Band minimum with Rashba spin–orbit coupling and a Zeeman term, in a hexagonal lattice with plane group p3

A spin-½ particle in the infinite plane has H = p² + 0.6 p₁σy − 0.6 p₂σx + 0.1 σz + V, where p₁ and p₂ are the components of −i∇ along ∇x and across it (on the side of ∇y), and

V = −0.6 C₁ + 0.3 C₂
C₁ = sin x − sin y − sin(x − y)
C₂ = sin(3x − y) − sin(2x − 3y) − sin(x + 2y)

The coordinates are the phases bᵢ·r of the cell's reciprocal basis, so ∇² = ∂x² + ∂x∂y + ∂y², with energies in units of ħ²b₁²/2m. Reciprocal vectors G = (h, j) have integer entries, and |G|² = h² + hj + j². Bound its least energy E₁ over all Bloch vectors.

Bounds are rounded outwards (lower ones down, upper ones up), and squared distances are rounded up. Percentages come from the printed numbers.

Term by term V ≥ −(0.6×3 + 0.3×3) = −2.7, and subdividing the cell proves V ≥ v = −1.6. First bound E₀, the least energy of p² + V, whose eigenfunction is positive and so fully symmetric.

function | t = p² | mean square
f₁ = 1 | 0 | 1
f₂ = cos x + cos y + cos(x − y) | 1 | 3/2
f₃ = sin x − sin y − sin(x − y) | 1 | 3/2
f₄ = cos(2x − y) + cos(x − 2y) + cos(x + y) | 3 | 3/2
f₅ = cos 2x + cos 2y + cos(2x − 2y) | 4 | 3/2
f₆ = sin(3x − y) − sin(2x − 3y) − sin(x + 2y) | 7 | 3/2
f₇ = cos(3x − 2y) + cos(2x + y) + cos(x − 3y) | 7 | 3/2
f₈ = cos 3x + cos 3y + cos(3x − 3y) | 9 | 3/2
f₉ = cos(4x − 2y) + cos(2x − 4y) + cos(2x + 2y) | 12 | 3/2
f₁₀ = cos(4x − y) + cos(3x − 4y) + cos(x + 3y) | 13 | 3/2

C₁f₁ = f₃
C₂f₁ = f₆
Vf₁ = −0.6 f₃ + 0.3 f₆
C₁f₃ = (3/2) f₁ − f₂ + f₄ − (1/2) f₅
C₂f₃ = (1/2) f₄ − (1/2) f₅ − (1/2) f₇ + (1/2) f₈ + (1/2) f₉ − (1/2) f₁₀
Vf₃ = −0.9 f₁ + 0.6 f₂ − 0.45 f₄ + 0.15 f₅ − 0.15 f₇ + 0.15 f₈ + 0.15 f₉ − 0.15 f₁₀

Orthogonal to f₁ and f₃, p² + V ≥ t + v ≥ 1 − 1.6 = −0.6. So E = −0.904 is a lower bound if the Schur complement of p² + V − E on f₁ and f₃ is nonnegative. Each other function lowers that by at most the product of its couplings over t + v − E, which leaves [[a, b], [b, c]], with
a = 0.904 − 0.135/6.304 ≥ 0.8825
c = 2.856 − 0.54/0.304 − 0.30375/2.304 − 0.03375/3.304 − 0.03375/6.304 − 0.03375/8.304 − 0.03375/11.304 − 0.03375/12.304 ≥ 0.9224
b = −0.9
As a > 0 and ac ≥ b², E₀ ≥ −0.904. From above, f₁ + u f₃ has energy (−1.8 u + 1.5 u²)/(1 + 1.5 u²), and u = 0.43 gives E₀ ≤ −0.388. More functions give −0.4815 ≤ E₀ ≤ −0.4814.

Without V the least energy is min [p² − √(0.36 p² + 0.01)] = −53/450, so E₁ ≥ −1.718. Multiplying the minimizing spinor plane wave by that eigenfunction gives E₁ ≤ E₀ − 53/450 ≤ −0.599. Completing squares, H = (p₁ + 0.3σy)² + (p₂ − 0.3σx)² − 0.18 + 0.1σz + V. A gauge field, even a matrix one, can't bring the kinetic energy below that of the spinor's modulus, so this diamagnetic inequality gives E₁ ≥ E₀ − 0.18 − 0.1 ≥ −0.762. Or give a share s of p² to the spin terms and the rest to V, and add the two parts' least energies. These rows include the best of s = 0.1, 0.2, …, 0.9:

s | spin part ≥ | lattice part ≥ | E₁ ≥
0.2 | −0.456 | −0.559 | −1.015
0.4 | −0.237 | −0.657 | −0.894
0.6 | −0.167 | −0.780 | −0.947

V's symmetries, with the spin turned to match, leave 1/3 of the zone, a polygon with corners Γ = (0, 0), M′ = (1/2, −1/2), M = (0, 1/2), K′ = (2/3, −1/3) and K = (1/3, 1/3). Keep 146 spinor waves, and use H ≥ p² − 0.6 |p| − 1.7 on the rest, with |p| ≥ |G| − max |k|, in a Schur complement at energy 0.4, to get a lower matrix. Cut the domain into cells, and let μ be the lower matrix's least eigenvalue at k, which is at most the lowest band there. For any point c, μ − |k − c|² is concave in k, so its least value at the corners bounds the whole cell. With rounded entries, eight triangles give E₁ ≥ −0.757:

corners | μ there | c | squared distance to c | least difference
Γ, M, (1/6, 1/6) | −0.687, −0.691, −0.692 | (0, 0.25) | 0.063, 0.063, 0.021 | −0.754
Γ, (1/3, −1/6), (1/6, 1/6) | −0.687, −0.689, −0.692 | (0.17, 0.01) | 0.031, 0.030, 0.025 | −0.719
Γ, M′, (1/3, −1/6) | −0.687, −0.691, −0.689 | (0.25, −0.25) | 0.063, 0.063, 0.021 | −0.754
(1/6, 1/6), M, K | −0.692, −0.691, −0.696 | (0.18, 0.33) | 0.030, 0.031, 0.025 | −0.722
(1/6, 1/6), (1/3, −1/6), K | −0.692, −0.689, −0.696 | (0.33, 0.09) | 0.021, 0.066, 0.061 | −0.757
(1/3, −1/6), M′, K′ | −0.689, −0.691, −0.687 | (0.5, −0.34) | 0.029, 0.026, 0.029 | −0.718
(1/3, −1/6), (1/2, 0), K | −0.689, −0.691, −0.696 | (0.33, 0.09) | 0.066, 0.022, 0.061 | −0.757
(1/3, −1/6), K′, (1/2, 0) | −0.689, −0.687, −0.691 | (0.5, −0.16) | 0.029, 0.029, 0.026 | −0.718

Ritz's value at K gives E₁ ≤ −0.695520. The slack is the distance to the best upper bound, as a share of E₀ − E₁ ≈ 0.214. Now bisect the worst cell repeatedly, each half keeping its parent's bound if that is better. Here the corner values and distances aren't rounded.

method | E₁ ≥ | slack | time
diamagnetic | −0.762 | 31% | –
sharing, s = 0.4 | −0.894 | 93% | –
three triangles | −0.801 | 49% | 64 ms
eight triangles | −0.755 | 28% | 0.2 s
30 triangles | −0.710 | 6.8% | 0.96 s
120 triangles | −0.69596 | 0.21% | 4.0 s
500 triangles | −0.695581 | 0.029% | 17 s

So −0.695581 ≤ E₁ ≤ −0.695520. At Γ the band is at least −0.6863, so the minimum isn't there. The spin terms gain between 1.81 and 1.82 times what they do without V. At other couplings:

spin–orbit terms times | E₀ − E₁ | without V | a near-best k
0.5 | [0.124, 0.125] | 0.100 | (0, 0)
1 | [0.214, 0.215] | 0.118 | (0.33, 0.33)
1.5 | [0.380, 0.381] | 0.215 | (0.33, 0.33)